Consistent marginals for the spin-½ Ising–Heisenberg two-leg ladder with off-diagonal exchange

Each cell n ∈ ℤ has spins aₙ and bₙ of length ½ (ħ = 1), and

H = Σₙ [aᶻₙaᶻₙ₊₁ + bᶻₙbᶻₙ₊₁ + aₙ·bₙ + aᶻₙaˣₙ₊₁ + aˣₙaᶻₙ₊₁ + bᶻₙbˣₙ₊₁ + bˣₙbᶻₙ₊₁].

Bound the ground-state energy per cell, e, by requiring a cluster's density matrix to look translation invariant.

Gaps and percentages come from the printed, rounded numbers, unless stated otherwise.

On the consecutive sites a₁, b₁, a₂, b₂, a₃ (written a₁…a₃), sharing each term equally among its copies gives

K = (1/2) (aᶻ₁aᶻ₂ + aᶻ₂aᶻ₃ + a₁·b₁ + a₂·b₂ + aᶻ₁aˣ₂ + aˣ₁aᶻ₂ + aᶻ₂aˣ₃ + aˣ₂aᶻ₃) + bᶻ₁bᶻ₂ + bᶻ₁bˣ₂ + bˣ₁bᶻ₂,

whose translates add up to H. The lowest of the 32 levels of K is −1.2217. So e ≥ −1.2217 (bounds are verified and rounded outwards). Averaged over translations, the true state has the same reduced density matrix (marginal) on a₁b₁a₂ and a₂b₂a₃, and minimizing ⟨K⟩ under that condition raises the bound to −1.1965. To see what matters, each row below requires one more operator to have the same mean on all its copies in the cluster. Each was picked for its gain and simplicity, from up to 13 tried at that step.

operator | copies' means in the previous optimal density matrix | e ≥ | part of the full gain so far | lost if only this row is dropped (from unrounded values)
aₙ·bₙ | −0.441, −0.400 | −1.2190 | 11% | 28%
bʸₙaʸₙ₊₁ | −0.020, −0.005 | −1.2182 | 14% | 66%
bˣₙaˣₙ₊₁ | 0.016, 0.037 | −1.2170 | 19% | 48%
bᶻₙaˣₙ₊₁ | 0.104, 0.079 | −1.2158 | 23% | 60%
bˣₙaᶻₙ₊₁ | 0.114, 0.075 | −1.2084 | 53% | 59%
aʸₙaʸₙ₊₁ | 0.038, 0.080 | −1.2022 | 77% | 31%
bᶻₙaᶻₙ₊₁ | 0.136, 0.116 | −1.2000 | 86% | 9%

The multipliers of these conditions add terms that cancel between translates. Rounded, they give the certificate

K′ = 0.5 aᶻ₁aᶻ₂ + 0.5 aᶻ₂aᶻ₃ + bᶻ₁bᶻ₂ + 0.35 a₁·b₁ + 0.65 a₂·b₂ + 0.5 (aᶻ₁aˣ₂ + aˣ₁aᶻ₂) + 0.5 (aᶻ₂aˣ₃ + aˣ₂aᶻ₃) + bᶻ₁bˣ₂ + bˣ₁bᶻ₂ − 1.1 bʸ₁aʸ₂ + 1.1 bʸ₂aʸ₃ − 0.55 bˣ₁aˣ₂ + 0.55 bˣ₂aˣ₃ + 0.8 bᶻ₁aˣ₂ − 0.8 bᶻ₂aˣ₃ + 0.8 bˣ₁aᶻ₂ − 0.8 bˣ₂aᶻ₃ − 0.3 aʸ₁aʸ₂ + 0.3 aʸ₂aʸ₃ + 0.25 bᶻ₁aᶻ₂ − 0.25 bᶻ₂aᶻ₃.

The lowest of the 32 levels of K′ is −1.2008. So e ≥ −1.2008. The last row's −1.2000 uses the multipliers before rounding, and the full −1.1965 uses all the conditions, in separate certificates.

Matrix-product states of bond dimension χ give e ≤ −1.147 (χ = 2) and −1.158 (χ = 4 to 32). The best product state found has −1.0590, so the correlation energy is about 0.0990. The table's three lower bounds impose no condition, equal means for the terms of H, and equal marginals. The gap from the third to −1.158 is given relative to the correlation energy.

best cluster tried of each length | states | no condition | terms of H | marginals | gap | time
a₁…b₂ | 16 | −1.321 | −1.321 | −1.321 | 165% | 0.03 s
a₁…a₃ | 32 | −1.2217 | −1.219 | −1.1965 | 39% | 0.03 s
a₁…b₃ | 64 | −1.218 | −1.197 | −1.190 | 32% | 0.06 s
a₁…a₄ | 128 | −1.188 | −1.178 | −1.171 | 13% | 0.3 s
a₁…b₄ | 256 | −1.194 | −1.175 | −1.171 | 13% | 5 s

Hence −1.171 ≤ e ≤ −1.158. The lower bound comes from the marginals on a₁…a₄, by a separate certificate that is not printed. On a₁…b₄, operators outside H close 24% of the gap left at −1.175.

uncertified mean (a selection) | optimum on 5 spins | on 8 | trial state
aᶻₙaᶻₙ₊₁ | −0.135 | −0.141 | −0.149
bᶻₙbᶻₙ₊₁ | −0.128 | −0.141 | −0.149
aₙ·bₙ | −0.413 | −0.437 | −0.410
aᶻₙaˣₙ₊₁ + aˣₙaᶻₙ₊₁ | −0.244 | −0.226 | −0.225
bᶻₙbˣₙ₊₁ + bˣₙbᶻₙ₊₁ | −0.276 | −0.226 | −0.225
bʸₙaʸₙ₊₁ | −0.011 | −0.004 | −0.004
bˣₙaˣₙ₊₁ | 0.027 | 0.040 | 0.047
bᶻₙaˣₙ₊₁ | 0.100 | 0.102 | 0.104

The optimum has entropy 1.10 bits on a₁…a₃ but 1.43 on a₁b₁a₂, a drop that no translation-invariant state can have. On a₁…b₄ the drop is 1.0 bits.

With coefficient g on O = aᶻₙaˣₙ₊₁ + aˣₙaᶻₙ₊₁ + bᶻₙbˣₙ₊₁ + bˣₙbᶻₙ₊₁, equal marginals within a₁…a₄ and freshly optimized trial states with χ ≤ 16 give:

g | e ≥ | e ≤ | product state | gap | ⟨O⟩ at the optimum | in the trial state
0.25 | −0.924 | −0.906 | −0.780 | 14% | −0.158 | −0.162
0.5 | −0.981 | −0.965 | −0.854 | 14% | −0.290 | −0.300
1 | −1.171 | −1.158 | −1.0590 | 13% | −0.453 | −0.451
1.5 | −1.420 | −1.402 | −1.291 | 16% | −0.536 | −0.517
2 | −1.702 | −1.670 | −1.531 | 23% | −0.585 | −0.552